The magnetization curve of the spin-(½, 1) Heisenberg sawtooth chain

Each cell n ∈ ℤ has spins aₙ and bₙ of lengths ½ and 1 (ħ = 1), and

H = H₀ − h Sᶻ_total, with H₀ = Σₙ [aₙ·bₙ + bₙ·aₙ₊₁ + 0.25 aₙ·aₙ₊₁].

Bound M, the ground state's Sᶻ per cell, for h ≥ 0.

Bounds on energies, M and h are rounded outwards (lower ones down, upper ones up). Widths come from the printed bounds.

Let e(h) be the ground-state energy per cell. At h = 1.5, the translates of

K = 0.4 a₁·b₁ + 0.6 a₂·b₂ + 0.6 b₁·a₂ + 0.4 b₂·a₃ + 0.125 a₁·a₂ + 0.125 a₂·a₃ − 0.38 aᶻ₁ − 0.74 aᶻ₂ − 0.38 aᶻ₃ − 0.75 bᶻ₁ − 0.75 bᶻ₂

add up to H. The lowest sectors of K begin at −1.263 for total Sᶻ = −½ (18 states), −2.16832 for ½ (18), −2.163 for 3/2 (12) and −2.090 for 5/2 (5). So e(1.5) ≥ −2.1684.

Below, L ≤ e comes in the same way from clusters of up to nine spins, with optimized weights. These are separate certificates, which are not printed, and L(1.5) = −2.1605 improves on the bound from K. A matrix-product state with ⟨H₀⟩ ≤ ε and magnetization m (both rounded safely) gives e ≤ U = ε − hm, rounded up. Reversing all spins shows that M ≥ 0 for h > 0. A ground state at h is a trial state at h′, so (h′ − h)M ≤ U(h) − L(h′), and the best h′ on each side gives the last column. A cluster certificate proves M = 1.5 for h > 3.001.

h | ε | m | U | L | proved M
0 | −1.4094 | 0.5 | −1.4094 | −1.4144 | within ±0.51
0.25 | −1.4094 | 0.5 | −1.5344 | −1.536 | 0.480 to 0.501
0.5 | −1.40945 | 0.5 | −1.65945 | −1.66021 | 0.4938 to 0.5009
0.75 | −1.40945 | 0.5 | −1.78445 | −1.78498 | 0.4969 to 0.5013
1 | −1.40945 | 0.5 | −1.90945 | −1.91001 | 0.4984 to 0.5021
1.25 | −1.40945 | 0.5 | −2.03445 | −2.03507 | 0.4989 to 0.5042
1.5 | −1.4094 | 0.5 | −2.1594 | −2.1605 | 0.499 to 0.511
1.75 | −1.4094 | 0.5 | −2.2844 | −2.2871 | 0.49 to 0.69
2 | −0.9474 | 0.7491 | −2.4456 | −2.45541 | 0.63 to 0.87
2.25 | −0.6965 | 0.8675 | −2.6483 | −2.661 | 0.77 to 0.96
2.5 | −0.4487 | 0.9718 | −2.8782 | −2.887 | 0.86 to 1.07
2.75 | −0.1338 | 1.0914 | −3.1351 | −3.1433 | 0.99 to 1.21
3 | 1.06251 | 1.5 | −3.43749 | −3.43751 | 1.17 to 1.5
3.25 | 1.0625 | 1.5 | −3.8125 | −3.8125 | 1.5

The trial energy −1.40945 − 0.5h exceeds L(0.25) by at most 0.00155 and L(1.5) by at most 0.00105, so 0.5 − 0.00155/(h − 0.25) ≤ M ≤ 0.5 + 0.00105/(1.5 − h) in between. For 0.4375 ≤ h ≤ 1.3125, this keeps M within 0.491 to 0.506, where 1/2 is 1/3 of saturation. The trial state at h = 0.5 has, averaged over n, ⟨aᶻₙ⟩ = −0.283, ⟨bᶻₙ⟩ = 0.783, ⟨aₙ·bₙ⟩ = −0.727, ⟨bₙ·aₙ₊₁⟩ = −0.727 and ⟨aₙ·aₙ₊₁⟩ = 0.174.

At h = 1, the rows 0.5 and 1.5 give (−1.66021 + 1.90945)/0.5 ≤ M ≤ (−1.90945 + 2.1605)/0.5. That interval depends on the cluster (a run of sites in the order a₁, b₁, a₂, …) as follows. The row a₁…a₃ beats the −2.1684 of K on the same cluster, because K has simple weights in place of the optimal ones.

best of up to three clusters of each length, by the sum of both L | L(0.5) | L(1.5) | M(1) | width, as a part of saturation | time
a₁b₁a₂ | −1.978 | −2.239 | 0 to 0.66 | 44% | 0.04 s
a₁…b₂ | −1.689 | −2.194 | 0.44 to 0.57 | 8.7% | 0.07 s
a₁…a₃ | −1.672 | −2.1669 | 0.474 to 0.515 | 2.7% | 0.09 s
a₁…b₃ | −1.6648 | −2.1661 | 0.489 to 0.514 | 1.7% | 0.2 s
a₁…a₄ | −1.6624 | −2.1617 | 0.494 to 0.505 | 0.73% | 0.4 s
a₁…b₄ | −1.6612 | −2.1616 | 0.4965 to 0.5043 | 0.52% | 2 s
first table (up to 9 spins) | −1.66021 | −2.1605 | 0.4984 to 0.5021 | 0.25% | 3 s

The rounded table can't prove an exactly flat plateau, but it limits how wide one can be. A state of magnetization M has ⟨H₀⟩ ≥ L + hM for every row of the first table. To be a ground state it must lie at or below every trial energy, which is possible only between the fields listed here for chosen values of M.

M | ⟨H₀⟩ ≥ | lowest h | highest h
0 | −1.4144 | 0 | (−1.40945 + 1.4144)/0.5 ≤ 0.01
1/2 | −1.40998 | 0 | (−0.9474 + 1.40998)/(0.7491 − 0.5) ≤ 1.86
1 | −0.387 | (−0.387 + 0.6965)/(1 − 0.8675) ≥ 2.33 | (−0.1338 + 0.387)/(1.0914 − 1) ≤ 2.78